Three different atoms in a one-dimensional trap

Atoms A, B and C of masses 2, 3 and 1 move on a continuous line, each in a harmonic trap with ħ = ω = 1. Pairs repel by gδ(x − x′), with g(AB) = 0.5, g(AC) = 10 and g(BC) = 0.5. E is the second level of even parity of the internal motion, without the centre of mass's ½.

Bounds are rounded outwards (lower ones down, upper ones up). Gaps come from the printed numbers.

In mass-scaled coordinates this is a plane oscillator, where a pair of reduced mass μ makes a δ line of strength γ = g√μ: 0.5√(6/5) = 0.54772 for AB, 10√(2/3) = 8.1650 for AC and 0.5√(3/4) = 0.43301 for BC. Each ordering fills a wedge of angle φ, with cos²φ = (6/5) × (2/3)/2² = 1/5 (63.43°) for BAC, cos²φ = (6/5) × (3/4)/3² = 1/10 (71.57°) for ABC and cos²φ = (2/3) × (3/4)/1² = 1/2 (45.00°) for ACB. Free levels are 1, 3, 3, 3, 5, 5, 5, 5, …, and hard cores on all three pairs give 1 + 180°/63.43° in BAC, so 3 ≤ E ≤ 3.838.

In the free states with (2, 0), (1, 1) and (0, 2) quanta along and across AB, √π V = 0.54772 × [[1, 0, 0], [0, 0, 0], [0, 0, 1/2]] + 8.1650 × [[9/25, −0.1131, 6/25], [−0.1131, 12/25, 0.3960], [6/25, 0.3960, 33/50]] + 0.43301 × [[83/200, 0.1485, 27/200], [0.1485, 27/100, −0.3606], [27/200, −0.3606, 163/200]] ≈ [[3.667, −0.859, 2.018], [−0.859, 4.036, 3.077], [2.018, 3.077, 6.016]], with eigenvalues 0.580, 4.590 and 8.549, so first order estimates 3 + 0.580/√π = 3.327.

Weinstein weakens each line by letting it act on only n Hermite modes. With G their free resolvent, each negative eigenvalue of 1/γ + G(ε) is a level lifted above ε. Take ε = 3.07 and the mode exp(−x²/2), which leaves 2.57 for the motion across. On one line G = Γ(−1.035)/2Γ(−0.535) = −3.9605. Between lines √π G = Σⱼ C(2j, j) 4⁻ʲ cos²ʲφ/(2j + 1 − ε):
AB and AC: −1/2.07 − (1/10)/0.07 + (3/200)/1.93 + (1/400)/3.93 + (7/16000)/5.93 + …, so the whole series gives G = −1.0737
AB and BC: −1/2.07 − (1/20)/0.07 + (3/800)/1.93 + (1/3200)/3.93 + 2.73×10⁻⁵/5.93 + …, so G = −0.6744
AC and BC: −1/2.07 − (1/4)/0.07 + (3/32)/1.93 + (5/128)/3.93 + (35/2048)/5.93 + …, so G = −2.2520.
On AB, AC and BC, 1/γ + G = [[1.8257 − 3.9605, −1.0737, −0.6744], [−1.0737, 0.1225 − 3.9605, −2.2520], [−0.6744, −2.2520, 2.3094 − 3.9605]], with eigenvalues −5.70, −1.68 and −0.241. Of four free levels under 3.07, one can stay, so E ≥ 3.07. At 3.12, [[−0.445, −0.731, −0.500], [−0.731, −2.148, −1.405], [−0.500, −1.405, 0.039]] lifts two of four, too few.

Rayleigh–Ritz with polynomials in each wedge's polar coordinates gives upper bounds. Gaps are relative to the shift from 3, about 0.263.
n | trial functions | lower | upper | gap | time
1 | hard cores | 3.07 | 3.84 | 293% | 0.11 s
2 | 19 | 3.2630 | 3.2694 | 2.4% | 0.14 s
4 | 61 | 3.263328 | 3.263353 | 0.0095% | 0.16 s
8 | 127 | 3.2633443 | 3.2633469 | 0.00099% | 0.26 s
16 | 271 | 3.26334629 | 3.26334683 | 0.00021% | 0.45 s
So 3.26334629 ≤ E ≤ 3.26334683. Eight modes give 3.163 without AB (whose trial ⟨V⟩ is 0.093), 3.036 without AC (whose trial ⟨V⟩ is 0.005) and 3.140 without BC (whose trial ⟨V⟩ is 0.108).

The same methods enclose the other low levels of this symmetry.
level | free | bounds (lower at n = 8) | all cores hard
lowest | 1 | [2.21037, 2.21117] | 1 + 180°/71.57° ≈ 3.515 in ABC
third | 3 | [3.928142, 3.928222] | 1 + 180°/45.00° ≈ 5.000 in ACB
fourth | 3 | [4.1336, 4.1356] | 3 + 180°/71.57° ≈ 5.515 in ABC
fifth | 5 | [5.134729, 5.134732] | 3 + 180°/63.43° ≈ 5.838 in BAC
sixth | 5 | [5.250180, 5.250190] | 1 + 360°/71.57° ≈ 6.030 in ABC

Scaling all couplings:
g(AB), g(AC), g(BC) | lower at n = 16 | upper
0.05, 1, 0.05 | 3.0320354 | 3.0320355
0.25, 5, 0.25 | 3.1469550 | 3.1469552
1, 20, 1 | 3.4237962 | 3.4237978
5, 100, 5 | 3.7110997 | 3.7111036